Is there a gap in a four-state chain with the moves 01 ↔ 10, 03 ↔ 30, 22 ↔ 31 and 23 ↔ 32?

Each site of an infinite chain has the states |0⟩, |1⟩, |2⟩, |3⟩, and H = Σhᵢ, where hᵢ acts on 2 consecutive sites as P₁ + P₂ + P₃ + P₄ + P₅, with orthogonal projectors on
P₁: |01⟩ + |10⟩
P₂: |03⟩ − |30⟩
P₃: |22⟩ − 2|31⟩
P₄: |23⟩ − |32⟩
P₅: |11⟩
Bound Δ, the infimum of the positive spectrum over all finite defects and domain walls between zero-energy states.

All bounds are rounded outwards (lower ones down, upper ones up).

The moves conserve the counts 2N(1) + N(2) and N(1) − N(3). Up to period 3, the repeating patterns on which no term acts are 0, 3, 02, 12 and 002.

On 3 sites, h₁+h₂ splits the strings on which it acts into connected classes:
001 010 100 (and 6 more with this spectrum): [[1,1,0], [1,2,1], [0,1,1]]/2, eigenvalues 0, 1/2, 3/2
011 101 110: [[3,1,0], [1,2,1], [0,1,3]]/2, eigenvalues 1/2, 3/2, 2
012 102 (and 3 more with this spectrum): [[1,1], [1,1]]/2, eigenvalues 0, 1
022 031 220 301 310: [[2,−4,0,0,0], [−4,13,0,−5,0], [0,0,2,0,−4], [0,−5,0,10,5], [0,0,−4,5,13]]/10, characteristic polynomial x(10x² − 15x + 1)(10x² − 25x + 11), eigenvalues 0, (15 − √185)/20, (25 − √185)/20, (15 + √185)/20, (25 + √185)/20
111: 2
112 (and 2 more with this spectrum): 1
221 311: [[1,−2], [−2,9]]/5, characteristic polynomial 5x² − 10x + 1, eigenvalues (5 − 2√5)/5, (5 + 2√5)/5
222 231 312 321: [[4,−4,−4,0], [−4,13,0,−5], [−4,0,8,0], [0,−5,0,5]]/10, characteristic polynomial x(x − 1)(25x² − 50x + 14), eigenvalues 0, (5 − √11)/5, 1, (5 + √11)/5
223 232 313 322 331: [[7,−5,−4,0,0], [−5,10,0,−5,0], [−4,0,8,0,0], [0,−5,0,7,−4], [0,0,0,−4,8]]/10, characteristic polynomial x(10x² − 15x + 4)(10x² − 25x + 14), eigenvalues 0, (15 − √65)/20, (25 − √65)/20, (15 + √65)/20, (25 + √65)/20

Lower bounds. Let εₘ be the least nonzero level of m consecutive terms with open ends. Terms more than 1 apart commute, so their products are ≥ 0, and ‖h‖ ≤ 1. Squaring the block and adding its translates, as Knabe did, then gives Δ ≥ (mεₘ − 1)/(m − 1), which no length below makes positive. A semidefinite program also looks for a γ for which H² − γH splits into positive m-term pieces and positive distant products, so Δ ≥ γ.
m | largest matrix | εₘ ≥ | in the class of | unknowns in the program | γ | seconds
2 | 5 | 0.0699 | 022 | 5 | fails (≈ −0.52) | 0.04
3 | 16 | 0.00767 | 2222 | 64 | fails (≈ −0.14) | 0.1
4 | 35 | 0.00382 | 22223 | – | not run | 0.1
5 | 128 | 0.00218 | 222233 | – | not run | 0.4

Upper bounds. H maps a finite defect in such patterns only to other shapes and positions of it, and any positive level among these is at least Δ (z is the Bloch phase per step, tried at ±1). A search of hundreds of defects for low levels gave these examples:
- …000 2012 000… and …000 2102 000… form a closed class, which stays in place. On it 2H = [[1,1], [1,1]]. Here there is 1 zero mode, and the next level is 1.
- …1212 21 333… and …2121 311 333… form a closed class, which stays in place. On it 5H = [[1,−2], [−2,9]]. Here the lowest level is (5 − 2√5)/5 ≤ 0.1056.
- …000 1 000… only hops, in steps of 1. On it 2H = 2 + z + z⁻¹. Its rank is 0 at z = −1 but 1 at z = 1. So a band rises continuously from zero, as about 0.50 times the squared change in wave number.

Hence Δ = 0, and no block of any length could give a positive bound.